Testing the correlations of five spins 1/2

Let Cᵢⱼ = 4⟨Sᵢ·Sⱼ⟩, with ħ = 1. Does any state have these values?
  (a) C₁₂ = −0.5, C₁₃ = −1.1, C₁₄ = −1.8, C₁₅ = −0.7, C₂₃ = −0.6, C₂₄ = −0.8, C₂₅ = −0.6, C₃₄ = −0.3, C₃₅ = −0.2, C₄₅ = 0.5
  (b) C₁₂ = −0.2, C₁₃ = −1.1, C₁₄ = −0.9, C₁₅ = −1.7, C₂₃ = −1.6, C₂₄ = −0.6, C₂₅ = −1.1, C₃₄ = −0.8, C₃₅ = 0, C₄₅ = −0.4
  (c) C₁₂ = −0.2, C₁₃ = −1.3, C₁₄ = 0, C₁₅ = −1.6, C₂₃ = −1.4, C₂₄ = −0.1, C₂₅ = −1.2, C₃₄ = −1.5, C₃₅ = −0.1, C₄₅ = −1.3

(a) Each lies in a pair's range, [−3, 1]. The total spin S of a group fixes Σ Sᵢ·Sⱼ over its pairs at [S(S+1) − Σ s(s+1)]/2, and two groups with largest spins a ≥ b have a scalar product of at least −b(a + 1). So sums of C have floors, which the tables test on each group of sites.

For three sites, the sum over all pairs is at least 4·(3/4 − 3·(3/4))/2, at S = 1/2. The sum from each site in turn to the rest, such as C₁₂ + C₁₃, is at least 4·(−1/2)·2.
sites | all pairs ≥ −3 | each site with the rest ≥ −4
1 2 3 | −2.2 | −1.6, −1.1, −1.7
1 2 4 | −3.1 | −2.3, −1.3, −2.6
1 2 5 | −1.8 | −1.2, −1.1, −1.3
1 3 4 | −3.2 | −2.9, −1.4, −2.1
1 3 5 | −2 | −1.8, −1.3, −0.9
1 4 5 | −2 | −2.5, −1.3, −0.2
2 3 4 | −1.7 | −1.4, −0.9, −1.1
2 3 5 | −1.4 | −1.2, −0.8, −0.8
2 4 5 | −0.9 | −1.4, −0.3, −0.1
3 4 5 | 0 | −0.5, 0.2, 0.3

So no state has them: C₁₃ + C₁₄ + C₃₄ = −1.1 − 1.8 − 0.3 = −3.2 is 6.7% beyond its floor, and is one of two sums in this table that fail.

(b) Each lies in a pair's range, [−3, 1].

sites | all pairs ≥ −3 | each site with the rest ≥ −4
1 2 3 | −2.9 | −1.3, −1.8, −2.7
1 2 4 | −1.7 | −1.1, −0.8, −1.5
1 2 5 | −3 | −1.9, −1.3, −2.8
1 3 4 | −2.8 | −2, −1.9, −1.7
1 3 5 | −2.8 | −2.8, −1.1, −1.7
1 4 5 | −3 | −2.6, −1.3, −2.1
2 3 4 | −3 | −2.2, −2.4, −1.4
2 3 5 | −2.7 | −2.7, −1.6, −1.1
2 4 5 | −2.1 | −1.7, −1, −1.5
3 4 5 | −1.2 | −0.8, −1.2, −0.4

For four sites, the sum over all pairs is at least 4·(0 − 4·(3/4))/2, at S = 0. The sum from each site in turn to the rest, such as C₁₂ + C₁₃ + C₁₄, is at least 4·(−1/2)·(5/2). The three ways of splitting them into two pairs give sums such as C₁₃ + C₁₄ + C₂₃ + C₂₄, of at least 4·(−1)·2.
sites | all pairs ≥ −6 | each site with the rest ≥ −5 | two against two ≥ −8
1 2 3 4 | −5.2 | −2.2, −2.4, −3.5, −2.3 | −4.2, −3.5, −2.7
1 2 3 5 | −5.7 | −3, −2.9, −2.7, −2.8 | −5.5, −3.5, −2.4
1 2 4 5 | −4.9 | −2.8, −1.9, −1.9, −3.2 | −4.3, −2.9, −2.6
1 3 4 5 | −4.9 | −3.7, −1.9, −2.1, −2.1 | −3.4, −4, −2.4
2 3 4 5 | −4.5 | −3.3, −2.4, −1.8, −1.5 | −2.5, −3.9, −2.6

For five sites, the sum over all pairs is at least 4·(3/4 − 5·(3/4))/2, at S = 1/2. The sum from each site in turn to the rest, such as C₁₂ + C₁₃ + C₁₄ + C₁₅, is at least 4·(−1/2)·3.
sites | all pairs ≥ −6 | each site with the rest ≥ −6
1 2 3 4 5 | −8.4 | −3.9, −3.5, −3.5, −2.7, −3.2

So no state has them: C₁₂ + C₁₃ + C₁₄ + C₁₅ + C₂₃ + C₂₄ + C₂₅ + C₃₄ + C₃₅ + C₄₅ = −0.2 − 1.1 − 0.9 − 1.7 − 1.6 − 0.6 − 1.1 − 0.8 − 0.4 = −8.4 is 40% beyond its floor.

(c) Each lies in a pair's range, [−3, 1].

sites | all pairs ≥ −3 | each site with the rest ≥ −4
1 2 3 | −2.9 | −1.5, −1.6, −2.7
1 2 4 | −0.3 | −0.2, −0.3, −0.1
1 2 5 | −3 | −1.8, −1.4, −2.8
1 3 4 | −2.8 | −1.3, −2.8, −1.5
1 3 5 | −3 | −2.9, −1.4, −1.7
1 4 5 | −2.9 | −1.6, −1.3, −2.9
2 3 4 | −3 | −1.5, −2.9, −1.6
2 3 5 | −2.7 | −2.6, −1.5, −1.3
2 4 5 | −2.6 | −1.3, −1.4, −2.5
3 4 5 | −2.9 | −1.6, −2.8, −1.4

sites | all pairs ≥ −6 | each site with the rest ≥ −5 | two against two ≥ −8
1 2 3 4 | −4.5 | −1.5, −1.7, −4.2, −1.6 | −2.8, −3.1, −3.1
1 2 3 5 | −5.8 | −3.1, −2.8, −2.8, −2.9 | −5.5, −3.3, −2.8
1 2 4 5 | −4.4 | −1.8, −1.5, −1.4, −4.1 | −2.9, −3.2, −2.7
1 3 4 5 | −5.8 | −2.9, −2.9, −2.8, −3 | −3.2, −5.7, −2.7
2 3 4 5 | −5.6 | −2.7, −3, −2.9, −2.6 | −2.9, −5.4, −2.9

sites | all pairs ≥ −6 | each site with the rest ≥ −6
1 2 3 4 5 | −8.7 | −3.1, −2.9, −4.3, −2.9, −4.2

So no state has them: C₁₂ + C₁₃ + C₁₄ + C₁₅ + C₂₃ + C₂₄ + C₂₅ + C₃₄ + C₃₅ + C₄₅ = −0.2 − 1.3 − 1.6 − 1.4 − 0.1 − 1.2 − 1.5 − 0.1 − 1.3 = −8.7 is 45% beyond its floor.